Casimir inequalities for a spin-(½, 1, ½) Heisenberg strip with three sites, five squares and four pentagons per cell

Each cell n ∈ ℤ has spins aₙ, bₙ and cₙ of lengths ½, 1 and ½ (ħ = 1), and

H = Σₙ [2 (aₙ·cₙ + aₙ·aₙ₊₁ + cₙ·cₙ₊₁ + aₙ·bₙ₊₁ + bₙ·cₙ₊₁) + cₙ·aₙ₊₂].

Bound the ground-state energy per cell, e, in exact rationals by adding angular momenta.

Bounds and percentage ranges are rounded outwards (lower ends down, upper ends up), but a fraction's decimal after ≈ is rounded to the nearest. The gap and percentages come from the printed bounds.

Averaged over n, let x = ⟨aₙ·cₙ⟩, y = ⟨aₙ·aₙ₊₁ + cₙ·cₙ₊₁⟩/2, z = ⟨aₙ·bₙ₊₁ + bₙ·cₙ₊₁⟩/2 and u = ⟨cₙ·aₙ₊₂⟩, so that e = 2x + 4y + 4z + u. A block here is two groups of spins, with one coupling inside each and one between them. The pairs in a group of total length A add up to [A(A + 1) − Σs(s + 1)]/2, and groups of lengths A ≥ B have a scalar product in [−B(A + 1), AB]. A block's lowest level, averaged over its images under the lattice's symmetries, is a linear inequality on the means, and a linear program combines these.

Single bonds give x ≥ −3/4, y ≥ −3/4, z ≥ −1 and u ≥ −3/4, so e ≥ −3/2 − 3 − 4 − 3/4 = −37/4 = −9.25.

Blocks of three spins:
- a₁·(c₁ + a₂) ≥ −½×(1 + 1), so x + y ≥ −1 (the last optimum had −3/2).
- a₁·(c₁ + b₂) ≥ −½×(3/2 + 1), so x + z ≥ −5/4 (was −7/4).
- c₁·(a₁ + a₃) ≥ −½×(1 + 1), so x + u ≥ −1 (was −3/2).
- a₁·(a₂ + b₂) ≥ −½×(3/2 + 1), so y + z ≥ −5/4 (was −7/4).
Then e = (1/2)(x + y) + (1/2)(x + z) + (x + u) + (7/2)(y + z) ≥ −1/2 − 5/8 − 1 − 35/8 = −13/2 = −6.5. An optimal point is x = −1/2, y = −1/2, z = −3/4, u = −1/2.

Blocks of four spins:
- a₁·(c₁ + a₂ + b₂) ≥ −½×(2 + 1), so x + y + z ≥ −3/2 (was −7/4).
- c₂·(b₁ + c₁ + a₄) ≥ −½×(2 + 1), so y + z + u ≥ −3/2 (was −7/4).
Then e = 2(x + y + z) + (y + z) + (y + z + u) ≥ −3 − 5/4 − 3/2 = −23/4 = −5.75. An optimal point is x = −1/4, y = −1/4, z = −1, u = −1/4. Such blocks of five or six gain nothing in x, y, z and u alone.

Bring in the uncoupled p = ⟨aₙ·bₙ + bₙ·cₙ⟩/2, which must cancel in the end:
- c₂·(b₁ + c₁ + a₂ + a₄) ≥ −½×(5/2 + 1), so x + y + z + u ≥ −7/4.
- With a₁ + c₁ of length 0 or 1, −b₁·(a₁ + c₁) + a₁·c₁ is at least 0 − 3/4 = −3/4 or −1 + 1/4 = −3/4, so x − 2p ≥ −3/4.
- With a₂ + b₂ of length ½ or 3/2, 3 a₁·(a₂ + b₂) + a₂·b₂ is at least −9/4 − 1 = −13/4 or −15/4 + 1/2 = −13/4, so 3y + 3z + p ≥ −13/4.
Then e = (3/5)(x + y + z) + (x + y + z + u) + (2/5)(x − 2p) + (4/5)(3y + 3z + p) ≥ −9/10 − 7/4 − 3/10 − 13/5 = −111/20 = −5.55. An optimal point is x = −7/20, y = −1/4, z = −9/10, u = −1/4, p = 1/5.

Bring in the uncoupled q = ⟨cₙ·aₙ₊₁⟩ and r = ⟨bₙ·aₙ₊₁ + cₙ·bₙ₊₁⟩/2, which must cancel in the end:
- With c₁ + a₂ + b₂ of length 0, 1 or 2, 4 a₁·(c₁ + a₂ + b₂) + c₁·a₂ + c₁·b₂ + a₂·b₂ is at least 0 − 7/4 = −7/4, −4 − 3/4 = −19/4 or −6 + 5/4 = −19/4, so 4x + 4y + 4z + p + q + r ≥ −19/4.
- With c₁ + a₃ of length 0 or 1, −b₂·(c₁ + a₃) + c₁·a₃ is at least 0 − 3/4 = −3/4 or −1 + 1/4 = −3/4, so u − 2r ≥ −3/4.
- c₁·a₂ ≤ ½×½, so q ≤ 1/4.
Then e = (18/47)(4x + 4y + 4z + p + q + r) + (22/47)(x − 2p) + (38/47)(y + z + u) + (26/47)(3y + 3z + p) + (9/47)(u − 2r) − (18/47)q ≥ −171/94 − 33/94 − 57/47 − 169/94 − 27/188 − 9/94 = −1019/188 ≈ −5.4202. An optimal point is x = −37/188, y = −1/4, z = −87/94, u = −61/188, p = 13/47, q = 1/4, r = 10/47.

All two-group blocks of up to six among nine consecutive spins (ordered a₁, b₁, c₁, a₂, …), with 16 unknowns, give e ≥ −1489/286 ≈ −5.2063 from 13 inequalities, a separate certificate that is not printed. The uncoupled p, q and r were picked with hindsight, by trying subsets of the means in this program's certificate.

From above, take products of blocks in which two groups at full length are coupled to their least total spin. The projection theorem gives the moments, and a bond between blocks has their product. Periods of 1, 2 and 3 cells were searched.
- Single spins, repeated every three cells: point a₁, b₁, b₃, c₃ up and c₁, a₂, b₂, c₂, a₃ down. Then x = (−2×1/4 + 1/4)/3 = −1/12, y = (−4×1/4 + 2×1/4)/6 = −1/12, z = −1/2 and u = (1/4 − 2×1/4)/3 = −1/12, so e ≤ −31/12 ≈ −2.5833.
- Pairs, repeated every three cells: couple b₂ with c₃ to total spin ½, pointing down, so that ⟨b₂·c₃⟩ = −1, ⟨bᶻ₂⟩ = −2/3 and ⟨cᶻ₃⟩ = 1/6; likewise b₄ with a₃, pointing down; point a₁, c₂, b₃ up and c₁, a₂ down. Then x = (−2×1/4 + 1/36)/3 = −17/108, y = (−2×1/4 − 2×1/12 + 2×1/12)/6 = −1/12, z = (−2×1/3 − 2×1/2 − 2×1)/6 = −11/18 and u = (−2×1/12 + 1/4)/3 = 1/36, so e ≤ −331/108 ≈ −3.0648.
- Up to four spins, repeated every cell: couple a₁ + c₃ (spin 1) with b₂ to a singlet, so that, for example, ⟨a₁·b₂⟩ = −1. Then x = 0, y = 0, z = −1 and u = 0, so e ≤ −4.

Numerically, locally translation-invariant density matrices on 9 spins certify e ≥ −4.820 (0.6 s for the best cluster tried), and a matrix-product state of bond dimension 32 certifies e ≤ −4.508 (2 s). The gap between the rational bounds −1489/286 (from all two-group blocks) and −4 is 1.206, about 27% of |e| ≈ 4.508. By the numerical bounds, the rational lower bound's own error is 32 to 58% of that gap.

The matrix-product state has x = −0.1183, y = −0.1660, z = −0.8787, u = −0.0928, p = 0.1867, q = 0.0929 and r = 0.1010 (uncertified). Its excess over −1019/188, which includes its own error, is the sum of each inequality's slack times its multiplier:

inequality | slack | multiplier | product
4x + 4y + 4z + p + q + r ≥ −19/4 | 0.4786 | 18/47 | 0.1833
x − 2p ≥ −3/4 | 0.2583 | 22/47 | 0.1209
y + z + u ≥ −3/2 | 0.3625 | 38/47 | 0.2931
3y + 3z + p ≥ −13/4 | 0.3026 | 26/47 | 0.1674
u − 2r ≥ −3/4 | 0.4552 | 9/47 | 0.0872
q ≤ 1/4 | 0.1571 | 18/47 | 0.0602

These products, from the rounded means, add up to 0.9121.

With coupling J on the u bonds, e = 2x + 4y + 4z + Ju. Leaving out the uncoupled pairs, the inequalities above give:

J | optimal x, y, z, u | e ≥
0 to 4 | −1/4, −1/4, −1, −1/4 | −11/2 − (1/4)J
4 to 8 | −1/4, −1/4, −1/2, −3/4 | −7/2 − (3/4)J